Temple's bound for an excited level of an electron and 7 charges in a centred trigonal prism

Centre 1 (charge 1) is at (0,0,0); centres 2–4 (charge −0.1) are at height z = 1.8, 2.4 from the z axis, at azimuths 0°, 120° and 240°; centres 5–7 (charge −0.1) are at height z = −1.8, 2.4 from the z axis, at azimuths 0°, 120° and 240°. They are held fixed. An electron in ℝ³, at distances r₁, …, r₇ from them, has H = −½Δ − 1/r₁ + 0.1/r₂ + … + 0.1/r₇ in atomic units. We enclose the lowest level E that transforms like z under D₃h, about the centroid, from a trial function's mean ⟨H⟩ and variance σ².

Bounds are rounded outwards (lower ones down, upper ones up), and gaps come from the printed numbers. Each basis's ⟨H⟩ and Eckart's numerator are rounded up, and ρ and Eckart's denominator down.

The point group D₃h makes the sites within {2–7} equivalent. The distances, which the sums use unrounded, are
site | to 1 | to 2 | to 3 | to 4 | to 5 | to 6 | to 7 | others' charge/distance, summed
1 | 0 | 3 | 3 | 3 | 3 | 3 | 3 | −0.200
2 | 3 | 0 | 4.16 | 4.16 | 3.6 | 5.50 | 5.50 | 0.221

All trial functions below have E's symmetry. If ρ is at most the next level of that symmetry, then ⟨(H−E)(H−ρ)⟩ ≥ 0, so E ≥ ⟨H⟩ − σ²/(ρ − ⟨H⟩) once ⟨H⟩ < ρ. Birman–Schwinger with N Sturmian shells on each of the 7 sites and a bounded tail certifies these floors under the first three such levels:
N | lowest | second | third | time
2 | −0.0588 | −0.0556 | −0.0556 | 7 ms
4 | −0.0245 | −0.0201 | −0.0201 | 30 ms
6 | −0.0211 | −0.0115 | −0.0103 | 40 ms
8 | −0.0208 | −0.00948 | −0.00663 | 0.1 s
12 | −0.0207 | −0.00917 | −0.00520 | 0.5 s
14 | −0.02060 | −0.009139 | −0.005147 | 1.7 s
So take ρ = −0.00914.

As a first trial function u, add up
10e^(−0.01rᵢ²) + 3e^(−0.05rᵢ²) for i = 2–4, and its negative for i = 5–7.
With T = −½Δ and V = T − H, normalized u has ⟨T⟩ = 0.02832, ⟨V⟩ = 0.04712, ‖Tu‖² = 0.001364, 2⟨Tu,Vu⟩ = 0.003771 and ⟨V²⟩ = 0.003065. So ⟨H⟩ is in [−0.01880, −0.01879] and σ² = ‖Hu‖² − ⟨H⟩² ≈ 0.001364 − 0.003771 + 0.003065 − 0.000353, from unrounded integrals, is at most 0.000306, which gives E ≥ −0.01880 − 0.000306/0.00965 ≥ −0.0506.

Now give each site Gaussians with exponents 0.001×2.5ʲ, j = 0–32 for s, 0–16 for p, 0–7 for d and 2–5 for f, and keep their combinations of that symmetry; the interval integrals take 10 s. Temple uses the Ritz vector, and Lehmann's bound is Temple's maximized over the basis, which grows in j or in angular momentum, whichever gives the smaller σ². The split is the percentage of σ² within 0.4 of a site, from 0.4 to 4, and beyond 4 (uncertified).
basis | size | ⟨H⟩ | σ² ≤ | split | Temple | Lehmann | its gap/(−E)
s, j≤4 | 5 | −0.020050 | 0.000203 | 10/87/3 | −0.03866 | −0.02072 | 3.3%
s, j≤7 | 8 | −0.020189 | 0.000203 | 7/91/2 | −0.03857 | −0.02072 | 2.6%
sp, j≤7 | 32 | −0.020540 | 4.00×10⁻⁵ | 63/37/<1 | −0.02405 | −0.02070 | 0.78%
sp, j≤11 | 48 | −0.0205444 | 2.85×10⁻⁶ | 97/2/1 | −0.020795 | −0.020642 | 0.48%
sp, j≤16 | 68 | −0.0205444 | 3.36×10⁻⁷ | 82/13/5 | −0.020574 | −0.020569 | 0.12%
sp, j≤21 | 73 | −0.02054442 | 9.58×10⁻⁸ | 31/48/21 | −0.0205529 | −0.0205520 | 0.037%
spd, j≤21 | 97 | −0.02054449 | 5.92×10⁻⁸ | 57/24/19 | −0.0205497 | −0.0205489 | 0.021%
spd, j≤26 | 102 | −0.02054449 | 3.59×10⁻⁸ | 20/44/36 | −0.0205477 | −0.0205469 | 0.012%
spd, j≤32 | 108 | −0.02054449 | 3.33×10⁻⁸ | 12/49/39 | −0.0205475 | −0.0205466 | 0.010%
spdf, j≤32 | 128 | −0.02054450 | 3.27×10⁻⁸ | 21/60/19 | −0.0205474 | −0.0205461 | 0.0078%
In the last row Temple's bound is 3.27×10⁻⁸/0.0114 ≈ 2.9×10⁻⁶ under ⟨H⟩, and beats the Sturmian floor −0.02060.

Raising the top exponent from 0.61 to 24 divides σ² by 14 and lifts Temple's bound by 0.0033, while the unrounded ⟨H⟩ moves by 3×10⁻⁶. In the row s, j≤4, Lehmann's vector cuts Temple's error, measured from −0.02054450, 103-fold although only 27% of it is the wanted state; 73% is the last row's second Ritz state, at −0.00909.

Leaving out some of the 128 functions moves the two unrounded bounds as follows:
left out | ⟨H⟩ rises by | Lehmann falls by
j>11 | <10⁻⁸ | 9.4×10⁻⁵
exponents up to 0.0025 | 1.2×10⁻⁵ | 4.2×10⁻⁶
p | 4.4×10⁻⁵ | 0.00014
d | 2.8×10⁻⁸ | 2.5×10⁻⁶
f | 1.5×10⁻⁸ | 5.8×10⁻⁷
those on {1} | 3.1×10⁻⁵ | 0.00014
those on {2–7} | 2.5×10⁻⁵ | 0.00017

The second level's floor from N = 2, −0.0556, is under E itself and can't serve as ρ. With ρ = −0.0201 from N = 4, Temple's last gap would be 7.4×10⁻⁵ in place of 2.9×10⁻⁶. Lehmann's method with two levels under ρ = −0.00515 gives E ≥ −0.0205457. Its floor for the second level of this symmetry, with the second Ritz value, puts that level in [−0.0090943, −0.0090892], which is [0.0114502, 0.0114565] above E. By Eckart's inequality, at most (⟨H⟩ − E)/(ρ − E) ≤ 1.2×10⁻⁶/0.0114 ≤ 0.00011 of the last Ritz vector's squared norm lies outside the true state. Altogether −0.0205457 ≤ E ≤ −0.0205445.